Bounds on the charge gap of biphenylene in the Pariser–Parr–Pople model

The molecule is C₁₂H₈, with the SMILES C1=CC=C2C(=C1)C1=CC=CC=C21. Its 12 carbons, numbered in that order, have one π orbital each, and the 14 bonds are 1–2–3–4–5–6, 7–8–9–10–11–12, 1–6, 4–12, 5–7 and 7–12. The Hamiltonian is H = −t Σ hᵢⱼ + U Σ nᵢ↑nᵢ↓ + Σ Vᵢⱼ(nᵢ − 1)(nⱼ − 1), where hᵢⱼ = Σσ (c†ᵢσ cⱼσ + h.c.) hops along a bond. Here t = 2.4 eV and U = 11.13 eV. The geometry is idealized as flat, with bonds of 1.4 Å and regular rings. The last sum has each pair of atoms once. At r Å apart, Vᵢⱼ is the Mataga–Nishimoto form U/(1 + Ur/14.4) rounded to 0.01 eV, which at the shortest distances gives 5.35 eV at 1.40 Å, 4.40 eV at 1.98 Å and 3.87 eV at 2.425 Å.

E(N) is the lowest energy of this finite lattice model with N π electrons and any spin. We bound Δ = E(13) + E(11) − 2E(12), the model's ionization energy less its electron affinity.

Bounds are rounded outwards (lower ones down, upper ones up). Differences and percentages come from the printed numbers.

The Hückel levels are ±6.0770, ±4.3247, ±3.2335, ±2.9928, ±2.1105 and ±1.0681 eV, so 12 free electrons close a shell below a gap of 2.1362 eV. Atom by atom, the frontier orbitals are (0.30, 0.30, −0.16, −0.37, −0.37, −0.16, 0.37, 0.16, −0.30, −0.30, 0.16, 0.37) at −1.0681 eV and (0.30, −0.30, −0.16, 0.37, −0.37, 0.16, −0.37, 0.16, 0.30, −0.30, −0.16, 0.37) at 1.0681 eV. The interaction alone is least for occupations such as 111111111110, 111111111111 and 211111111111, with 11, 12 and 13 electrons. The graph is bipartite, so particle–hole symmetry gives E(13) = E(11) + 11.13 eV.

energy | N = 11 | N = 12 | N = 13 | second difference
free electrons | −38.5451 | −39.6132 | −38.5451 | 2.1362
least interaction energy | 0 | 0 | 11.13 | 11.13
best determinant found (upper bounds) | −23.987 | −21.872 | −12.857 | 6.900
Lanczos vector (upper bounds) | −26.627 | −24.555 | −15.497 | 6.986

The Lanczos vectors have spins 1/2, 0 and 1/2. To prove Δ > 0, lower bounds on E(11) and E(13) must add up to more than 2×(−24.555) = −49.110 eV. For each N we minimize ⟨H⟩ over moments for which ⟨A†B⟩ is a positive semidefinite matrix and ⟨A†(Σnᵢ − N)⟩ = 0, averaging over the four permutations of the atoms that preserve H, and verify the dual solution in interval arithmetic. For N = 11 and 13 every multiplet has a member with total Sᶻ = ½, so that is fixed too. Rung 0 draws A and B from 1, cᵢσ, nᵢ, nᵢ↑nᵢ↓, cᵢ↑cᵢ↓ and the spins Sᵢ, and each later rung adds a family, all together with adjoints, spin-rotated images and i ↔ j.

rung | added | most moments | seconds | E(11) ≥ | E(12) ≥ | E(13) ≥ | Δ ≥ | Δ ≤
0 | – | 255 | 0.7 | −39.905 | −39.614 | −28.775 | −19.570 | 37.104
1 | nᵢ↓cᵢ↑ on the 12 atoms | 363 | 0.9 | −31.598 | −28.902 | −20.468 | −2.956 | 15.680
2 | c†ᵢσ cⱼσ′ and cᵢσ cⱼσ′ on the 14 bonds | 1123 | 9.8 | −29.462 | −26.955 | −18.332 | 1.316 | 11.786
3 | Sᶻᵢcⱼ↑ + S⁻ᵢcⱼ↓ on the 14 bonds | 1563 | 15 | −28.628 | −26.009 | −17.498 | 2.984 | 9.894
4 | nᵢcⱼ↑ on the 14 bonds | 2304 | 39 | −28.232 | −25.653 | −17.102 | 3.776 | 9.182
5 | c†ⱼ↓cᵢ↑cᵢ↓ on the 14 bonds | 3319 | 81 | −28.015 | −25.487 | −16.885 | 4.210 | 8.850

Rung 2 is the first to prove Δ > 0. By the last, 12 electrons are favoured over both 11 and 13 for every chemical potential between −24.555 + 28.015 = 3.460 and −16.885 + 24.555 = 7.670 eV. From rung 3 on, the interaction provably widens the free gap of 2.1362 eV. The last brackets on the three energies are 1.388, 0.932 and 1.388 eV wide, which makes that on Δ 4.640 eV wide, or 66% of the trial states' |Δ|.

Rung 4 gives these bounds when it is told less about the sector.

rung 4 with | E(11) ≥ | E(12) ≥ | E(13) ≥ | Δ ≥ | Δ ≤
no condition on Sᶻ | −28.468 | −25.653 | −17.338 | 3.304 | 9.182
only ⟨Σnᵢ⟩ = N | −28.468 | −25.653 | −17.338 | 3.304 | 9.182

These are some of the last rung's uncertified moments, with the symmetry-averaged trial states' in brackets.

moment | N = 11 | N = 12 | N = 13
⟨n₁⟩ | 0.902 (0.897) | 1.000 (1.000) | 1.098 (1.103)
⟨n₃⟩ | 0.921 (0.942) | 1.000 (1.000) | 1.079 (1.058)
⟨n₄⟩ | 0.927 (0.911) | 1.000 (1.000) | 1.073 (1.089)
Σ⟨nᵢ↑nᵢ↓⟩ | 1.432 (1.637) | 1.860 (1.965) | 2.432 (2.637)

For the plain Hubbard model on the same graph, in units of t, rung 4 gives:

model | E(11) | E(12) | E(13) | Δ ≥ | trial Δ | Δ ≤
Hubbard, U = 1t | [−13.829, −13.741] | [−13.770, −13.703] | [−12.829, −12.741] | 0.748 | 0.924 | 1.058
Hubbard, U = 2t | [−12.063, −11.784] | [−11.519, −11.307] | [−10.063, −9.784] | 0.488 | 1.046 | 1.470
Hubbard, U = 4t | [−9.618, −8.909] | [−8.265, −7.782] | [−5.618, −4.909] | 0.328 | 1.746 | 2.712